Pairing of 23 active nucleons in orbits of a spherical Nilsson potential: quasi-spin bounds

Above a frozen core, the model keeps four levels (0h11/2, 1d3/2, 2s1/2, 0h9/2) at ε = 0, 1, 1.3, 5.3 MeV, with room for 6, 2, 1, 5 time-reversed pairs. Of the 23 nucleons, one in 0h9/2 stays unpaired (seniority 1), and its fixed energy 5.3 is left out. With p_j pairs in level j, and S₊ = Σ S_j₊ creating a pair in any state,
H = 2 p₂ + 2.6 p₃ + 10.6 p₄ − G S₊S₋, G = 0.4 MeV.
Bound the lowest energy E in this sector.

Bounds are rounded outwards (lower ones down, upper ones up), and the terms that go into them to the safe side. Gaps come from the printed numbers, unless stated otherwise.

Blocking leaves Ω = 6, 2, 1, 4 places for 11 pairs. The levels are quasi-spins 3, 1, 1/2, 2, with S_j₊S_j₋ = p_j(Ω_j − p_j + 1). The Fermi sea p = (6, 2, 1, 2) gives E ≤ 27.8 − 0.4·(6·1 + 2·1 + 1·1 + 2·3) = 21.8. The total quasi-spin is ≤ 13/2, so its Casimir gives S₊S₋ ≤ 11·3 = 33 and E ≥ 27.8 − 0.4·33 = 14.6. The state φ that attains 33 fills each level to 11/13, and has energy (11/13)·49 − 13.2 ≤ 28.262.

Hole pairs as bosons. The full levels have Σ 2ε_jΩ_j = 49, and S₊S₋ = S₋S₊ + 9. Since Ω_j − p_j ≥ S_j₋S_j₊/Ω_j, Cauchy–Schwarz shows that each of the 2 missing pairs takes away at most z, for any z > 10.6 with G Σ Ω_j/(z − 2ε_j) ≤ 1. At z = 12.8816 that sum is 0.4·(6/12.8816 + 2/10.8816 + 1/10.2816 + 4/2.2816) < 1, so E ≥ 49 − 3.6 − 2·12.8816 ≥ 19.636.

Two-level pieces. Write H as a sum of three pieces, each with one step of the spectrum and a share of G, so that E is at least the sum of their minima. With q pairs above level k, a piece is tridiagonal in q, for two quasi-spins that Perron–Frobenius makes maximal.
k | piece | quasi-spins | q | lowest ≥
1 | 2 q − 0.016 S₊S₋ | 3, 7/2 | 5 to 7 | 9.6547
2 | 0.6 q − 0.02 S₊S₋ | 4, 5/2 | 3 to 5 | 1.4111
3 | 8 q − 0.364 S₊S₋ | 9/2, 2 | 2 to 4 | 9.3506
Piece 1 has diagonal (9.664, 11.648, 13.696) and off-diagonal −0.016·(√72, √70). Shifted by −9.6547, its pivots are 0.00930, 0.0114, 2.5 > 0.
Piece 2 has diagonal (1.46, 1.96, 2.54) and off-diagonal −0.02·(8, √70). Shifted by −1.4111, its pivots are 0.0489, 0.0254, 0.026 > 0.
Piece 3 has diagonal (10.54, 15.992, 22.9) and off-diagonal −0.364·(√54, 8). Shifted by −9.3506, its pivots are 1.19, 0.626, 0.0023 > 0.
Summing all three, E ≥ 20.416.

Barta. No off-diagonal element of H is positive, so E is at least the least local energy Hψ/ψ of any ψ > 0. With the amplitude Π x_j^p_j on each placement of the 11 pairs, Hψ/ψ = Σ 2ε_j p_j − G[11 + (Σ p_j/x_j)(Σ (Ω_j − p_j) x_j)]. For x = 1, 0.8447, 0.7983, 0.1771, the five lowest of the 9 fillings p and the highest are
(4, 2, 1, 4): 49 − 0.4·(11 + 30.2065·2) ≥ 20.434
(6, 1, 0, 4): 44.4 − 0.4·(11 + 29.77·1.643) ≥ 20.435
(6, 0, 1, 4): 45 − 0.4·(11 + 29.8388·1.6894) ≥ 20.436
(6, 2, 1, 2): 27.8 − 0.4·(11 + 20.9135·0.3542) ≥ 20.436
(5, 1, 1, 4): 47 − 0.4·(11 + 30.0227·1.8447) ≥ 20.446
(5, 2, 1, 3): 38.4 − 0.4·(11 + 25.56·1.1771) ≥ 21.965
So E ≥ 20.434.

Cauchy–Schwarz. Here the hole ordering S₊S₋ = S₋S₊ + 9 does better. With weights w = 0.20353, 0.0817, 0.04352, 0.67125 of sum 1, S₋S₊ ≤ Σ S_j₋S_j₊/w_j, so H ≥ Σ f_j(p_j) − 3.6 with convex f_j:
f₁ = −(0.4/0.20353)(p + 1)(6 − p), increments −7.861, −3.931, 0, 3.931, 7.861, 11.792
f₂ = 2 p − (0.4/0.0817)(p + 1)(2 − p), increments 2.000, 11.792
f₃ = 2.6 p − (0.4/0.04352)(p + 1)(1 − p), increments 11.791
f₄ = 10.6 p − (0.4/0.67125)(p + 1)(4 − p), increments 9.408, 10.600, 11.792, 12.984
The 11 smallest increments end at 11.792 (next: 11.792) and give p = (6, 1, 1, 3), so E ≥ 0 − 7.792 + 2.6 + 29.4163 − 3.6 ≥ 20.6243.

The projected BCS state (S₁₊ + 0.83 S₂₊ + 0.78 S₃₊ + 0.15 S₄₊)¹¹|blocked⟩/11! has a squared norm of about 0.00102, the t¹¹ coefficient of (1 + t)⁶ (1 + 0.6889 t)² (1 + 0.6084 t) (1 + 0.0225 t)⁴. It has ⟨p⟩ ≈ 5.92, 1.96, 0.978, 2.14 and, from unrounded values, Σ 2ε_j⟨p_j⟩ ≤ 29.1817 and ⟨S₊S₋⟩ ≥ 21.32864, so E ≤ 29.1817 − 0.4·21.32864 ≤ 20.6503. Barta's least and greatest local energies Hψ/ψ for a converged ψ > 0 (9 components, 10 ms) give 20.6480 ≤ E ≤ 20.6481, with ⟨p⟩ ≈ 5.92, 1.96, 0.978, 2.14. That upper bound is a gain of 1.1519 MeV on the sea, of which this projected state misses 0.19%.

The column G = 0.4 gives the gap from each lower bound above to 20.6481, as a share of that gain. The other two use their own gains, and retuned, unrounded bounds.
method | G = 0.1 | G = 0.4 | G = 1.6 | time
Casimir | 2924% | 525% | 67% | <1 ms
bosons | 366% | 88% | 20% | 50 ms
two-level pieces | 24% | 20% | 1.6% | 30 ms
Barta | 30% | 19% | 1.3% | 10 ms
Cauchy–Schwarz | 0.059% | 2.1% | 19% | 20 ms